A quantum Hall bilayer at total filling 2/3 of the n = 2 Landau level, with softened Coulomb repulsion

Spin-polarized electrons, half in each of two infinite planes, are confined to the n = 2 Landau level, at total filling ν = 2/3, with no tunnelling. Lengths are in magnetic lengths ℓ, and energies in e²/ℓ. The Coulomb law is softened over a length 2. The pair potential is v(r) = 1/√(r² + 4), with transform v̂(k) = 2π exp(−2k)/k. The level's form factor is F = 1 − x + (1/8)x², with x = k². Between the layers it is v_o = v(√(r² + d²)), for separations d = 0.3, 0.8 and 2. We bound ε, the least interaction energy per particle less the uniform mean field, in this projected model.

Bounds are rounded outwards: lower ones and their terms down, and upper ones (the trial states' energies) up. Gaps and percentages come from the printed numbers.

A particle has on average aₘ ≥ 0 partners of relative angular momentum m in its own layer, and bₘ ≥ 0 in the other. The guiding centres Rⱼ have three nonnegative structure factors s = ⟨|Σⱼσⱼ exp(ik·Rⱼ)|²⟩/N, averaged over angles. In s₊, σ = 1 and the mean density's peak is removed; in s₋, σ = ±1 by layer; and in sₓ, σ flips the layer. With [f] = ∫s f exp(−x/2) dx, x = k² and Laguerre's Lₘ(x),

aₘ = 2/3 − 2(−1)ᵐ + ([Lₘ]₊ + [Lₘ]₋)/2, bₘ = 2/3 + ([Lₘ]₊ − [Lₘ]₋)/2, [Lₘ]ₓ = (−1)ᵐ(2 − bₘ).

The last relation holds because swapping a pair's labels is, by the statistics, swapping its positions. Likewise aₘ = 0 for even m. With U_± = F²(v̂ ± v̂_o)/(8π), ε = ε₀ + ([U₊]₊ + [U₋]₋)/2, where ε₀ = −½∫(U₊ + U₋) exp(−x/2) dx = −0.152332, rounded down. Since s ≥ 0, any W ≤ U has [W] ≤ [U], and any Y ≥ 0 has [Y] ≥ 0. A certificate is a W whose moment the constraints bound from below. Interval arithmetic proves each inequality for all x > 0.

d = 0.3. No short certificate was found that gains much.

d = 0.8. No short certificate was found that gains much.

d = 2.
W₊ = 0.0004109L₀ − 0.00000005L₁ + 0.0001478L₂ + 0.0002177L₃ + 0.0002113L₄ + 0.0001306L₅ + 0.00005155L₆ + 0.00001165L₇ = 0.00118145 − 0.0028377x + 0.0043926x²/2 − 0.00380765x³/6 + 0.0020453x⁴/24 − 0.00068455x⁵/120 + 0.0001331x⁶/720 − 0.00001165x⁷/5040 ≤ U₊
W₋ = 0.000405L₀ + 0.00000005L₁ + 0.00014L₂ + 0.0002177L₃ + 0.0002114L₄ + 0.0001306L₅ + 0.00005155L₆ + 0.00001155L₇ = 0.00116785 − 0.0028219x + 0.0043833x²/2 − 0.00380455x³/6 + 0.0020419x⁴/24 − 0.00068245x⁵/120 + 0.0001324x⁶/720 − 0.00001155x⁷/5040 ≤ U₋
Y = 0.0000002L₀ − 0.0000001L₁ + 0.0000001L₂ + 0.0000001L₄ = 0.0000003 − 0.0000005x + 0.0000007x²/2 − 0.0000004x³/6 + 0.0000001x⁴/24 ≥ 0

x | 0.5 | 1.1 | 1.2 | 2 | 4 | 5.7 | 7.6 | 12.3
U₊ | 0.03776 | 0.00011 | 0.00001 | 0.00342 | 0.00273 | 0.00041 | 0.00015 | 0.00392
W₊ | 0.00024 | −0.00001 | 0.00001 | 0.00041 | 0.00105 | 0.00036 | −0.00019 | 0.00390
U₋ | 0.01075 | 0.00004 | 0.00001 | 0.00180 | 0.00185 | 0.00031 | 0.00013 | 0.00351
W₋ | 0.00023 | −0.00001 | 5×10⁻⁶ | 0.00041 | 0.00104 | 0.00031 | −0.00032 | 0.00350
Y | 1×10⁻⁷ | 9×10⁻⁸ | 1×10⁻⁷ | 2×10⁻⁷ | 7×10⁻⁷ | 9×10⁻⁷ | 1×10⁻⁶ | 0.00002

So [W₊]₊ + [W₋]₋ − [Y]ₓ = 0.0018184 − 0.0023629ν + 0.0000061b₀ + 0.0000079b₂ + 0.0004354a₃ + 0.0002612a₅ + 0.0000232a₇ + 0.0000001b₇, and ε ≥ −0.15234 + 0.00012 = −0.15222.

Upper bounds come from Hartree–Fock states. In a coherent one every electron is in the layers' even superposition, and in a staggered one each layer has its own shifted copy of the pattern.

State | d = 0.3 | d = 0.8 | d = 2
coherent uniform occupation | −0.10127 | −0.0996 | −0.0928
coherent stripes | −0.14600 (period 6.4) | −0.1438 (period 6.4) | −0.1342 (period 6.5)
coherent triangular Wigner crystal | −0.14757 (of holes) | −0.1454 (of holes) | −0.1358 (of holes)
coherent triangular crystal of 2-particle bubbles | −0.14854 (of holes) | −0.1462 (of holes) | −0.1365 (of holes)
coherent triangular crystal of 3-particle bubbles | −0.14758 (of holes) | −0.1453 (of holes) | −0.1358 (of holes)
coherent triangular crystal of 4-particle bubbles | −0.14396 (of holes) | −0.1419 (of holes) | −0.1330 (of holes)
staggered stripes | −0.14538 (period 12.4) | −0.1419 (period 8.6) | −0.1407 (period 6.7)
staggered triangular Wigner crystal | −0.14416 | −0.1440 | −0.1437
staggered square Wigner crystal | −0.14462 | −0.1444 | −0.1440
staggered square crystal of 2-particle bubbles | −0.14515 | −0.1451 | −0.1452

Optimized lower bounds follow, first from the pair constraints up to a given m, and last with one group of them left out.

Constraints | d = 0.3 | d = 0.8 | d = 2 | Time
s ≥ 0 alone | −0.15234 | −0.1524 | −0.1524 | –
m ≤ 1 | −0.15234 | −0.1524 | −0.1524 | 0.2 s
m ≤ 3 | −0.15234 | −0.1524 | −0.1524 | 0.2 s
m ≤ 5 | −0.15232 | −0.1523 | −0.1523 | 0.3 s
m ≤ 7 | −0.15232 | −0.1523 | −0.1523 | 0.3 s
m ≤ 11 | −0.15232 | −0.1523 | −0.1522 | 0.5 s
m ≤ 15 | −0.15232 | −0.1523 | −0.1522 | 0.6 s
m ≤ 19 | −0.15232 | −0.1523 | −0.1522 | 0.9 s
m ≤ 19 without the statistics' zeros | −0.15232 | −0.1523 | −0.1523 | –
m ≤ 18 without aₘ ≥ 0 | −0.15233 | −0.1524 | −0.1524 | –
m ≤ 19 without bₘ ≥ 0 | −0.15233 | −0.1523 | −0.1522 | –
m ≤ 19 without sₓ ≥ 0 | −0.15232 | −0.1523 | −0.1522 | –

With gaps relative to the best trial energy:
At d = 0.3, −0.15232 ≤ ε ≤ −0.14854 (2.5%).
At d = 0.8, −0.1523 ≤ ε ≤ −0.1462 (4.2%).
At d = 2, −0.1522 ≤ ε ≤ −0.1452 (4.8%).

The first amplitudes at the relaxations' optima are uncertified, and 0 means under 0.0005. They're left out for d = 0.3 and d = 0.8.

m | 0 | 1 | 2 | 3 | 4 | 5 | 6 | 7
pseudopotential Vₘ in a layer | 0.289 | 0.264 | 0.245 | 0.229 | 0.214 | 0.201 | 0.189 | 0.178
d = 2, Vₘ across | 0.243 | 0.227 | 0.214 | 0.202 | 0.191 | 0.181 | 0.172 | 0.164
d = 2, aₘ | 0 | 1.34 | 0 | 0 | 0 | 0 | 0 | 1.11
d = 2, bₘ | 0 | 1.64 | 0 | 0.40 | 1.86 | 1.47 | 0.71 | 0